Rydberg blockade on a king's graph with vacancies (12 atoms), at detuning Δ = 2

12 atoms sit on a square grid of spacing 1 (dots are empty):
  .  1  .  2
  3  4  5  6
  7  8  9  .
 10  . 11 12
A radius of 1.6 blockades 24 pairs: 1–3, 1–4, 1–5, 2–5, 2–6, 3–4, 3–7, 3–8, 4–5, 4–7, 4–8, 4–9, 5–6, 5–8, 5–9, 6–9, 7–8, 7–10, 8–9, 8–10, 8–11, 9–11, 9–12, 11–12. No such pair may be doubly excited. In units of half the Rabi frequency, H = −Σ σˣᵢ − Δk on the allowed configurations, where k counts excited atoms and Δ = 2. Bound the lowest energy E₀.

Bounds, including those on Hψ/ψ, ⟨k⟩ and the cliques' levels, are rounded outwards (lower ones down, upper ones up). Widths come from the printed bounds.

Keeping the blockade only inside the cliques {1,3,4}, {2,5,6}, {7,8,10}, {9,11,12} enlarges the space, which can only lower the energy. Each clique is then a superatom whose drive grows as √size, with lowest level −(2 + √(4 + 4×3))/2 = −3, so E₀ ≥ −4×3 = −12.

Off-diagonal elements are ≤ 0, so E₀ ≥ min Hψ/ψ for any ψ > 0 (Barta). The N(k) configurations with k excitations leave at most F(k) atoms free to be excited. Take ψ = 1ᵏ. Then Hψ/ψ (last column) is lowest for an excited set that leaves the most free:
k | N | such a set | its free atoms | F | −k − 2k − F ≥
0 | 1 | {} | {1…12} | 12 | −12
1 | 12 | {2} | {1,3,4,7…12} | 9 | −12
2 | 42 | {1,2} | {7…12} | 6 | −12
3 | 55 | {1,2,7} | {9,11,12} | 3 | −12
4 | 23 | {1,2,7,9} | {} | 0 | −12
So this ψ gives E₀ ≥ −12.00. From above, ψ = 1.3ᵏ weights the rows by N×1.69ᵏ ≈ 1, 20.3, 120, 265, 188. The unrounded weights give ⟨k⟩ ≥ 3.040, so E₀ ≤ −(2 + 2/1.3)⟨k⟩ ≤ −10.75.

Now let ψ be any function of k. Barta gives E₀ ≥ −12 if every ratio r(k) = ψ(k+1)/ψ(k) has F(k)r(k) ≤ 12 − 2k − k/r(k−1). Rounding each down:
  r(0) = 12/12 → 1
  r(1) = (12 − 2 − 1/1)/9 → 1
  r(2) = (12 − 4 − 2/1)/6 → 1
  r(3) = (12 − 6 − 3/1)/3 → 1
and finally 12 − 8 − 4/1 ≈ 0 ≥ 0. This is a tridiagonal eigenproblem with squared off-diagonals (k+1)F(k) = 12, 18, 18, 12. Rayleigh's upper bound replaces F(k) by its mean (k+1)N(k+1)/N(k), giving 12, 2²×42/12 ≈ 14.0, 3²×55/42 ≈ 11.8, 4²×23/55 ≈ 6.69.

Barta's and Rayleigh's bounds, each optimized separately, with parameters counted after symmetry and widths relative to the 3.1643 that driving provably gains below −8:
  ψ(k), from the two tridiagonal eigenvalues (4 parameters): [−12.0000, −10.7823], 38%
  a factor per excited atom (12 parameters): [−11.9488, −11.1065], 27%
  × a function of k (15 parameters): [−11.7705, −11.1089], 21%
  × a factor per free atom (24 parameters): [−11.3484, −11.1594], 6.0%
  × pair factors at distance 2 in the blockade graph (47 parameters): [−11.2804, −11.1609], 3.8%
  eigenvector (all 133 configurations): [−11.1644, −11.1643]

Eigenvectors also give E₀ ≥ −10.408 at Δ = 1.75 and −11.9476 at 2.25. By concavity in Δ, the ground state's ⟨k⟩ lies between 4(11.1643 − 10.408) = 3.0252 and 4(11.9476 − 11.1643) = 3.1332. So a measurement finds one of the 23 maximum independent sets with probability ≥ ⟨k⟩ − 3 ≥ 0.0252 (numerically 0.36).